Weighted Anderson clusters for a spin-(½, ½, 1, ½) Heisenberg strip with four sites, one square and two hexagons per cell

Each cell n ∈ ℤ has spins aₙ, bₙ, cₙ and dₙ of lengths ½, ½, 1 and ½ (ħ = 1), and

H = Σₙ [aₙ·bₙ + bₙ·cₙ + aₙ·dₙ + dₙ·cₙ₊₁ + bₙ·aₙ₊₁ + cₙ·bₙ₊₁].

Bound the ground-state energy per cell, e, by sharing each coupling among its copies in a finite cluster, equally and then optimally.

Gaps and percentage ranges come from the printed, rounded bounds, and the ranges are rounded outwards (lower ends down, upper ends up).

If the translates of K add up to H, then e is at least K's lowest level. All bounds are verified and rounded outwards. On the consecutive sites b₁, c₁, d₁, a₂, b₂, c₂, d₂ (written b₁…d₂), equal shares give

K = a₂·b₂ + (1/2) (b₁·c₁ + b₂·c₂) + a₂·d₂ + d₁·c₂ + b₁·a₂ + c₁·b₂.

The sectors of K begin at −3.6803 for total spin ½ (19 multiplets), −3.263 for 3/2 (24), −1.967 for 5/2 (16), −0.422 for 7/2 (6) and 2.25 for 9/2 (1). So e ≥ −3.681.

The lowest multiplet has ⟨b₁·c₁⟩ = −0.85 and ⟨b₂·c₂⟩ = −0.41. To first order, moving part of a positive coupling to a copy with a higher mean raises the level. Optimizing and rounding gives

K = a₂·b₂ + b₂·c₂ + a₂·d₂ + d₁·c₂ + b₁·a₂ + c₁·b₂.

The sectors of K begin at −3.582 for total spin ½, −3.465 for 3/2, −2.341 for 5/2, −0.878 for 7/2 and 2.25 for 9/2. So e ≥ −3.582.

Matrix-product states of bond dimension χ give e ≤ −2.598 (χ = 2), −2.902 (χ = 4), −3.035 (χ = 8), −3.043 (χ = 16), −3.045 (χ = 32) and −3.046 (χ = 48). For 10 of the 20 clusters tried, picked by their results, the table has the lower bound with equal shares, that level's total spin, and the bound with optimized shares. A gap is the distance to −3.046 as a fraction of |e| ≈ 3.046.

cluster | spins | states | equal shares | total spin | gap | optimized | gap | time
a₁…c₂ | 7 | 288 | −3.448 | 3/2 | 13% | −3.443 | 13% | 0.06 s
a₁…d₂ | 8 | 576 | −3.479 | 1 | 14% | −3.421 | 12% | 0.1 s
a₁…a₃ | 9 | 1152 | −3.395 | 3/2 | 11% | −3.190 | 4.7% | 0.2 s
b₁…b₃ | 9 | 1152 | −3.699 | ½ | 21% | −3.437 | 13% | 0.1 s
d₁…d₃ | 9 | 1152 | −3.426 | ½ | 12% | −3.397 | 12% | 0.2 s
c₁…c₃ | 9 | 1728 | −3.315 | 2 | 8.8% | −3.189 | 4.7% | 0.2 s
d₁…a₄ | 10 | 2304 | −3.325 | 1 | 9.2% | −3.184 | 4.5% | 0.3 s
a₁…c₃ | 11 | 6912 | −3.233 | 2 | 6.1% | −3.151 | 3.4% | 0.5 s
c₁…a₄ | 11 | 6912 | −3.229 | 2 | 6.0% | −3.156 | 3.6% | 0.4 s
d₁…c₄ | 12 | 13824 | −3.245 | 3/2 | 6.5% | −3.144 | 3.2% | 2 s

So −3.144 ≤ e ≤ −3.046. The lower bound comes from the row d₁…c₄, whose shares are listed below. Optimized, c₁…c₃ already beats the −3.229 of eleven spins with equal shares.

On d₁…c₄, the rounded shares below, listed from left to right, prove e ≥ −3.144. At the optimum, some state of the lowest level gives all copies of a term one mean. The means are uncertified.

term | copies' means at equal shares | new shares | common mean at the optimum | trial state
aₙ·bₙ | −0.29, −0.25, −0.31 | 0.04, 0.91, 0.05 | −0.299 | −0.312
bₙ·cₙ | −0.65, −0.54, −0.59 | 0.05, 0.86, 0.09 | −0.627 | −0.631
aₙ·dₙ | −0.52, −0.39 | 0.44, 0.56 | −0.413 | −0.368
dₙ·cₙ₊₁ | −0.92, −0.65, −0.80 | 0.1, 0.56, 0.34 | −0.802 | −0.810
bₙ·aₙ₊₁ | −0.41, −0.38 | 0.15, 0.85 | −0.343 | −0.302
cₙ·bₙ₊₁ | −0.67, −0.77 | 0.83, 0.17 | −0.660 | −0.622

The classical energy is −2.25, so fluctuations deepen it by 35.3 to 39.8%. Linear spin-wave theory gives −2.9938, above [−3.144, −3.046].

With coupling J on cₙ·bₙ₊₁, the cluster b₁…d₂ has these rounded best shares. The upper bounds use χ ≤ 16.

J | equal-share bound | shares of bₙ·cₙ | e ≥ | e ≤
0.25 | −3.125 | 0.3, 0.7 | −3.116 | −2.670
0.5 | −3.279 | 0.25, 0.75 | −3.244 | −2.772
1.5 | −4.132 | 0, 1 | −3.983 | −3.384
2 | −4.602 | −0.1, 1.1 | −4.415 | −3.773